Charge transfer with four strictly correlated electrons on 8 sites of a simple cubic lattice

A finite lattice model has four electrons, at most one per site. The sites are A (0,0,0), B (1,0,0), C (0,0,1), D (1,0,1), E (3,0,0), F (3,0,1), G (3,0,2), H (3,0,3). The softened Coulomb pair energy 120/√(r² + 1) is rounded to w = 85, 69, 54, 49, 40, 38, 36, 32, 28 at squared distances r² = 1, 2, 4, 5, 8, 9, 10, 13, 18. For 0 ≤ x ≤ 0.7 the mean occupations are ρ = A 0.2 + x, B 0.7, C 0.4, D 1 − x, E 0.45, F 0.7 − x, G 0.45, H 0.1 + x. A plan is a mixture of configurations (lists of occupied sites) with these means, and V(x) is the least mean repulsion of any plan.

The pair energies are
   B  C  D  E  F  G  H
A 85 85 69 38 36 32 28
B    69 85 54 49 40 32
C       85 36 38 36 32
D          49 54 49 40
E             85 54 38
F                85 54
G                   85

Lower bounds. For a potential u on the sites, let c be the least of repulsion minus summed u over the 70 configurations. Averaging over a plan gives V(x) ≥ c + Σ u_i ρ_i(x), a line of slope u_A + u_H − u_D − u_F. Each u below is optimal at the stated x, and a configuration that attains c is in brackets.
1. At x = 0, u = (50, 90, 66, 111, 57, 88, 48, 0) has c = 331 − 306 = 25 (ADEF) and Σuρ = 319.25 − 149x, so V ≥ 344.25 − 149x.
2. At x = 0.7, u = (70, 77, 56, 64, 0, 9, 27, 11) has c = 347 − 230 = 117 (ABCG) and Σuρ = 173.85 + 8x, so V ≥ 290.85 + 8x.
3. Lines 1 and 2 cross at x ≈ 0.34, where u = (66, 102, 68, 106, 33, 47, 29, 0) has c = 378 − 321 = 57 (ABDF) and Σuρ = 278.6 − 87x, so V ≥ 335.6 − 87x.
4. Lines 1 and 3 cross at x ≈ 0.14, where u = (64, 104, 66, 108, 57, 85, 45, 0) has c = 378 − 361 = 17 (ABDF) and Σuρ = 325.4 − 129x, so V ≥ 342.4 − 129x.
5. Lines 2 and 3 cross at x ≈ 0.47, where u = (58, 70, 48, 61, 0, 13, 31, 3) has c = 347 − 207 = 140 (ABCG) and Σuρ = 164.15 − 13x, so V ≥ 304.15 − 13x.
6. Lines 1 and 4 cross at x ≈ 0.09, where u = (50, 90, 66, 108, 57, 85, 45, 0) has c = 331 − 300 = 31 (ADEF) and Σuρ = 312.8 − 143x, so V ≥ 343.8 − 143x.
7. Lines 3 and 4 cross at x ≈ 0.16, where u = (64, 102, 66, 106, 33, 49, 31, 0) has c = 378 − 321 = 57 (ABDF) and Σuρ = 279.7 − 91x, so V ≥ 336.7 − 91x.
8. Lines 3 and 5 cross at x ≈ 0.43, where u = (88, 99, 78, 91, 30, 44, 29, 0) has c = 362 − 309 = 53 (ABCF) and Σuρ = 266.45 − 47x, so V ≥ 319.45 − 47x.
9. Lines 2 and 5 cross at x ≈ 0.63, where u = (65, 77, 55, 68, 0, 13, 31, 10) has c = 347 − 228 = 119 (ABCG) and Σuρ = 180.95 − 6x, so V ≥ 299.95 − 6x.
10. Lines 3 and 8 cross at x ≈ 0.40, where u = (88, 102, 78, 94, 33, 47, 29, 0) has c = 362 − 315 = 47 (ABCF) and Σuρ = 275 − 53x, so V ≥ 322 − 53x.

Upper bounds. At both ends, and wherever the highest line changes, a plan attains it:
x = 0: 0.3 BCDF + 0.15 ADEG + 0.15 BDEG + 0.15 BDFG + 0.1 BDFH + 0.1 CDEF + 0.05 ADEF costs 0.3·380 + 0.15·291 + 0.15·331 + 0.15·362 + 0.1·314 + 0.1·347 + 0.05·331 = 344.25.
Lines 1 and 6, x = 0.45/6 = 0.075: 0.3 BCDF + 0.225 ADEG + 0.175 BDFH + 0.15 BDEG + 0.075 BCFG + 0.05 ADEF + 0.025 CDEF costs 0.3·380 + 0.225·291 + 0.175·314 + 0.15·331 + 0.075·317 + 0.05·331 + 0.025·347 = 333.075.
Lines 6 and 4, x = 1.4/14 = 0.1: 0.3 BCDF + 0.25 ADEG + 0.2 BDFH + 0.1 BDEG + 0.05 ADEF + 0.05 BCEG + 0.05 BCFG costs 0.3·380 + 0.25·291 + 0.2·314 + 0.1·331 + 0.05·331 + 0.05·289 + 0.05·317 = 329.5.
Lines 4 and 7, x = 5.7/38 = 0.15: 0.3 ADEG + 0.25 BCDF + 0.25 BDFH + 0.15 BCEG + 0.05 ABDF costs 0.3·291 + 0.25·380 + 0.25·314 + 0.15·289 + 0.05·378 = 323.05.
Lines 7 and 3, x = 1.1/4 = 0.275: 0.3 ADEG + 0.25 BCFH + 0.125 ABDG + 0.125 BCDF + 0.125 BDEH + 0.05 ABDF + 0.025 BCEG costs 0.3·291 + 0.25·274 + 0.125·360 + 0.125·380 + 0.125·298 + 0.05·378 + 0.025·289 = 311.675.
Lines 3 and 10, x = 13.6/34 = 0.4: 0.25 ABDG + 0.25 ADEH + 0.25 BCFH + 0.15 BCEG + 0.05 ABDF + 0.05 ADEG costs 0.25·360 + 0.25·262 + 0.25·274 + 0.15·289 + 0.05·378 + 0.05·291 = 300.8.
Lines 10 and 8, x = 2.55/6 = 0.425: 0.275 ABDG + 0.275 ADEH + 0.225 BCFH + 0.15 BCEG + 0.025 ABCF + 0.025 ABFH + 0.025 ADEG costs 0.275·360 + 0.275·262 + 0.225·274 + 0.15·289 + 0.025·362 + 0.025·284 + 0.025·291 = 299.475.
Lines 8 and 5, x = 15.3/34 = 0.45: 0.3 ADEH + 0.25 ABDG + 0.2 BCFH + 0.15 BCEG + 0.05 ABCG + 0.05 ABFH costs 0.3·262 + 0.25·360 + 0.2·274 + 0.15·289 + 0.05·347 + 0.05·284 = 298.3.
Lines 5 and 9, x = 4.2/7 = 0.6: 0.3 ADEH + 0.2 ABCG + 0.15 ABGH + 0.15 BCEH + 0.1 ABDG + 0.05 ABFH + 0.05 BCFH costs 0.3·262 + 0.2·347 + 0.15·302 + 0.15·261 + 0.1·360 + 0.05·284 + 0.05·274 = 296.35.
Lines 9 and 2, x = 9.1/14 = 0.65: 0.3 ADEH + 0.25 ABCG + 0.2 ABGH + 0.15 BCEH + 0.05 ABDH + 0.05 ABFH costs 0.3·262 + 0.25·347 + 0.2·302 + 0.15·261 + 0.05·339 + 0.05·284 = 296.05.
x = 0.7: 0.3 ADEH + 0.25 ABGH + 0.2 ABCG + 0.1 ABCH + 0.1 BCEH + 0.05 ABEH costs 0.3·262 + 0.25·302 + 0.2·347 + 0.1·331 + 0.1·261 + 0.05·275 = 296.45.
Mixing neighbouring plans attains it in between, so V is exact throughout. Its greatest sag below its end-to-end chord is 16.14, and relative to that the largest gap was 77% with 2 lines, 21% with 3 or 4, 5.3% with 5 to 7, 1.4% with 8 and 0.79% with 9.

At a kink two potentials are optimal, so their difference stops a combination of counts n from fluctuating:
x | slope | in every optimal plan
0.075 | −149 → −143 | n(DFG) = 2
0.1 | −143 → −129 | n(AB) = 1
0.15 | −129 → −91 | 18n(F) + 12n(E) + 7n(G) + n(BD) = 20, and also n(EF) = 1
0.275 | −91 → −87 | n(AC) − n(FG) = 0
0.4 | −87 → −53 | 11n(A) + 5n(C) − 6n(D) = 5, and also n(AC) = 1
0.425 | −53 → −47 | n(ACGH) = 2
0.45 | −47 → −13 | 33n(H) + 32n(G) + n(B) − n(F) = 33, and also n(GH) = 1
0.6 | −13 → −6 | n(EFG) = 1
0.65 | −6 → 8 | 9n(A) + 5n(CH) + 4n(BE) = 18, and also n(ABE) = 2
For any bias b between −129 and −91, V(x) − bx is least at x = 0.15.